A sum of squares for a multi-spin Ising model in a transverse field on an octahedron

Each site has a spin ½ with Pauli matrices X, Y, Z, and a string is a product of these. Enclose the lowest eigenvalue E₀ of
  (a) H = 3Z₁Z₂Z₃ + 3Z₁Z₂Z₄ + Z₁Z₂Z₅Z₆ + Z₁Z₃Z₄Z₆ + 3Z₁Z₃Z₅ + 3Z₁Z₄Z₅ + Z₂Z₃Z₄Z₅ + 3Z₂Z₃Z₆ + 3Z₂Z₄Z₆ + 3Z₃Z₅Z₆ + 3Z₄Z₅Z₆ − X₁ − X₂ − X₃ − X₄ − X₅ − X₆
  (b) H = −Z₁Z₂Z₃ − Z₁Z₂Z₄ − Z₁Z₂Z₅Z₆ − Z₁Z₃Z₄Z₆ − Z₁Z₃Z₅ − Z₁Z₄Z₅ − Z₂Z₃Z₄Z₅ − Z₂Z₃Z₆ − Z₂Z₄Z₆ − Z₃Z₅Z₆ − Z₄Z₅Z₆ − 3X₁ − 3X₂ − 3X₃ − 3X₄ − 3X₅ − 3X₆
  (c) H = −2Z₁Z₂Z₃ − 2Z₁Z₂Z₄ − Z₁Z₂Z₅Z₆ − Z₁Z₃Z₄Z₆ − 2Z₁Z₃Z₅ − 2Z₁Z₄Z₅ − Z₂Z₃Z₄Z₅ − 2Z₂Z₃Z₆ − 2Z₂Z₄Z₆ − 2Z₃Z₅Z₆ − 2Z₄Z₅Z₆ − 3X₁ − 3X₂ − 3X₃ − 3X₄ − 3X₅ − 3X₆

Bounds are rounded outwards (lower ones down, upper ones up). Percentages come from the rounded numbers as printed.

(a) Giving each term its own lowest eigenvalue, E₀ ≥ −33. The aim is to write the energy as a constant plus squares A†A, whose means cannot be negative. H is unchanged by the site permutations (1 2 3 6 5 4), (1 6) and (1 2 6 5). Average the ground state over the group that these generate, and write ≃ between operators that then have equal means. Then H ≃ 24Z₁Z₂Z₃ + 3Z₁Z₂Z₅Z₆ − 6X₁. In A†A, two strings with real coefficients leave a cross term only if they commute, and a relative factor i reverses that. Take
  A₁ = 4 + 3Z₁Z₄Z₅ + Z₂Z₄Z₆ − X₄
    A₁² = 27 + 24Z₁Z₄Z₅ + 8Z₂Z₄Z₆ − 8X₄ + 6Z₁Z₂Z₅Z₆ ≃ 27 + 32Z₁Z₂Z₃ − 8X₁ + 6Z₁Z₂Z₅Z₆
Let W = 3A₁², and compare it with the energy term by term:
operator | coefficient in W | in 4H
Z₁Z₂Z₃ | 3·32 = 96 | 96
Z₁Z₂Z₅Z₆ | 3·6 = 18 | 12
X₁ | 3·(−8) = −24 | −24
1 | 3·27 = 81 | 0
So 4H ≃ W − 81 − 6Z₁Z₂Z₅Z₆. As ⟨W⟩ ≥ 0 and no string's mean exceeds 1 in size, E₀ ≥ (−81 − 6)/4 = −87/4 = −21.75.

For an upper bound, take the uniform mixture with Z₁Z₂Z₃ = Z₁Z₂Z₄ = Z₁Z₃Z₅ = Z₃Z₅Z₆ = −1. Only products of the fixed strings have nonzero means, so ⟨Z₁Z₂Z₅Z₆⟩ = ⟨Z₁Z₃Z₄Z₆⟩ = ⟨Z₂Z₃Z₄Z₅⟩ = 1, ⟨Z₁Z₄Z₅⟩ = ⟨Z₂Z₃Z₆⟩ = ⟨Z₂Z₄Z₆⟩ = ⟨Z₄Z₅Z₆⟩ = −1, ⟨X₁⟩ = ⟨X₂⟩ = ⟨X₃⟩ = ⟨X₄⟩ = ⟨X₅⟩ = ⟨X₆⟩ = 0. This gives ⟨H⟩ = 3·(−1) + 3·(−1) + 1 + 1 + 3·(−1) + 3·(−1) + 1 + 3·(−1) + 3·(−1) + 3·(−1) + 3·(−1) = −21.

Hence −21.75 ≤ E₀ ≤ −21, a gap of 3.6% of the trial energy's depth below the spectrum's mean (at 0). Numerically (uncertified) E₀ ≈ −21.3096, so the lower bound has 59% of the slack.

(b) Term by term, E₀ ≥ −29. Average as before. Then H ≃ −8Z₁Z₂Z₃ − 3Z₁Z₂Z₅Z₆ − 18X₁. Take
  A₁ = 6 − Z₂Z₃Z₄Z₅ − 2Z₄Z₅Z₆ − 6X₅ − iZ₁Z₄Y₅ + iZ₂Y₄Z₆
    A₁†A₁ = 79 − 12Z₂Z₃Z₄Z₅ − 24Z₄Z₅Z₆ − 72X₅ + 4Z₂Z₃Z₆ + 2Z₁Z₂Z₃X₅ − 2Z₃X₄Z₅Z₆ + 4Z₁X₅Z₆ − 4Z₂X₄Z₅ − 12Z₁Z₄Z₅ ≃ 79 − 12Z₁Z₂Z₅Z₆ − 32Z₁Z₂Z₃ − 72X₁
Let W = A₁†A₁:
operator | in W | in 4H
Z₁Z₂Z₃ | −32 | −32
Z₁Z₂Z₅Z₆ | −12 | −12
X₁ | −72 | −72
1 | 79 | 0
So 4H ≃ W − 79. As ⟨W⟩ ≥ 0, E₀ ≥ −79/4 = −19.75.

For an upper bound, take the state with X₁ = X₂ = X₃ = X₄ = X₅ = X₆ = 1. Then ⟨Z₁Z₂Z₃⟩ = ⟨Z₁Z₂Z₄⟩ = ⟨Z₁Z₂Z₅Z₆⟩ = ⟨Z₁Z₃Z₄Z₆⟩ = ⟨Z₁Z₃Z₅⟩ = ⟨Z₁Z₄Z₅⟩ = ⟨Z₂Z₃Z₄Z₅⟩ = ⟨Z₂Z₃Z₆⟩ = ⟨Z₂Z₄Z₆⟩ = ⟨Z₃Z₅Z₆⟩ = ⟨Z₄Z₅Z₆⟩ = 0. This gives ⟨H⟩ = −3 − 3 − 3 − 3 − 3 − 3 = −18.

Hence −19.75 ≤ E₀ ≤ −18, a gap of 9.7% of the trial energy's depth below the spectrum's mean (at 0). Numerically E₀ ≈ −18.9576, so the upper bound has 55% of the slack.

(c) Term by term, E₀ ≥ −37. Average as before. Then H ≃ −16Z₁Z₂Z₃ − 3Z₁Z₂Z₅Z₆ − 18X₁. Take
  A₁ = 9 − 4Z₁Z₂Z₄ − Z₁Z₃Z₄Z₆ − 2Z₁Z₃Z₅ − Z₃Z₅Z₆ + 2Z₄Z₅Z₆ − 10X₁ − iY₁Z₂Z₃ − 3iY₁Z₄Z₅ + 2iZ₂Y₄Z₆ + 2Z₂Z₅ − 2Z₁Z₆
    A₁†A₁ = 229 − 72Z₁Z₂Z₄ − 26Z₁Z₃Z₄Z₆ − 36Z₁Z₃Z₅ − 10Z₃Z₅Z₆ + 40Z₄Z₅Z₆ − 180X₁ + 36Z₂Z₅ − 32Z₁Z₆ + 4Z₂Z₃Z₆ + 22Z₂Z₃Z₄Z₅ + 4Z₁Z₂Z₃Z₄Z₅Z₆ − 24Z₁Z₂Z₅Z₆ + 20X₁Z₃Z₄ − 12X₁Z₂Z₅ − 16Z₁X₄Z₆ − 82Z₁Z₄Z₅ + 24Z₂Z₄Z₆ + 2X₁Z₂Z₄Z₆ + 26X₁Z₃Z₅Z₆ − 4Z₁Z₂Z₃X₄ − 28Z₁Z₂Z₃ − 28X₁Z₄Z₅Z₆ + 8Z₂X₄Z₅ − 4Y₁Z₃Y₄Z₆ + 4X₁Z₂Z₃Z₆ ≃ 229 − 160Z₁Z₂Z₃ − 28Z₁Z₂Z₅Z₆ − 180X₁ + 4Z₁Z₆ + 4Z₁Z₂Z₃Z₄Z₅Z₆ − 4Y₁Y₂Z₅Z₆
Let W = A₁†A₁:
operator | in W | in 10H
Z₁Z₂Z₃ | −160 | −160
Z₁Z₂Z₅Z₆ | −28 | −30
X₁ | −180 | −180
Z₁Z₆ | 4 | 0
Z₁Z₂Z₃Z₄Z₅Z₆ | 4 | 0
Y₁Y₂Z₅Z₆ | −4 | 0
1 | 229 | 0
So 10H ≃ W − 229 − 2Z₁Z₂Z₅Z₆ − 4Z₁Z₆ − 4Z₁Z₂Z₃Z₄Z₅Z₆ + 4Y₁Y₂Z₅Z₆. Thus E₀ ≥ (−229 − 2 − 4 − 4 − 4)/10 = −243/10 = −24.3.

For an upper bound, take these blocks side by side (unnormalized, with Z = 1 on ↑):
  |↑⟩ + 6|↓⟩ on site 1, with ⟨X₁⟩ = 12/37, ⟨Z₁⟩ = −35/37
  |↑⟩ + 6|↓⟩ on site 2, with ⟨X₂⟩ = 12/37, ⟨Z₂⟩ = −35/37
  6|↑⟩ + |↓⟩ on site 3, with ⟨X₃⟩ = 12/37, ⟨Z₃⟩ = 35/37
  6|↑⟩ + |↓⟩ on site 4, with ⟨X₄⟩ = 12/37, ⟨Z₄⟩ = 35/37
  |↑⟩ + 6|↓⟩ on site 5, with ⟨X₅⟩ = 12/37, ⟨Z₅⟩ = −35/37
  |↑⟩ + 6|↓⟩ on site 6, with ⟨X₆⟩ = 12/37, ⟨Z₆⟩ = −35/37
A term's mean is the product of its parts' means in the blocks. This gives ⟨H⟩ = −2·(−35/37)·(−35/37)·(35/37) − 2·(−35/37)·(−35/37)·(35/37) − (−35/37)·(−35/37)·(−35/37)·(−35/37) − (−35/37)·(35/37)·(35/37)·(−35/37) − 2·(−35/37)·(35/37)·(−35/37) − 2·(−35/37)·(35/37)·(−35/37) − (−35/37)·(35/37)·(35/37)·(−35/37) − 2·(−35/37)·(35/37)·(−35/37) − 2·(−35/37)·(35/37)·(−35/37) − 2·(35/37)·(−35/37)·(−35/37) − 2·(35/37)·(−35/37)·(−35/37) − 3·(12/37) − 3·(12/37) − 3·(12/37) − 3·(12/37) − 3·(12/37) − 3·(12/37) ≤ −21.7830.

Hence −24.3 ≤ E₀ ≤ −21.7830, a gap of 12% of the trial energy's depth below the spectrum's mean (at 0). Numerically E₀ ≈ −22.7569, so the lower bound has 61% of the slack.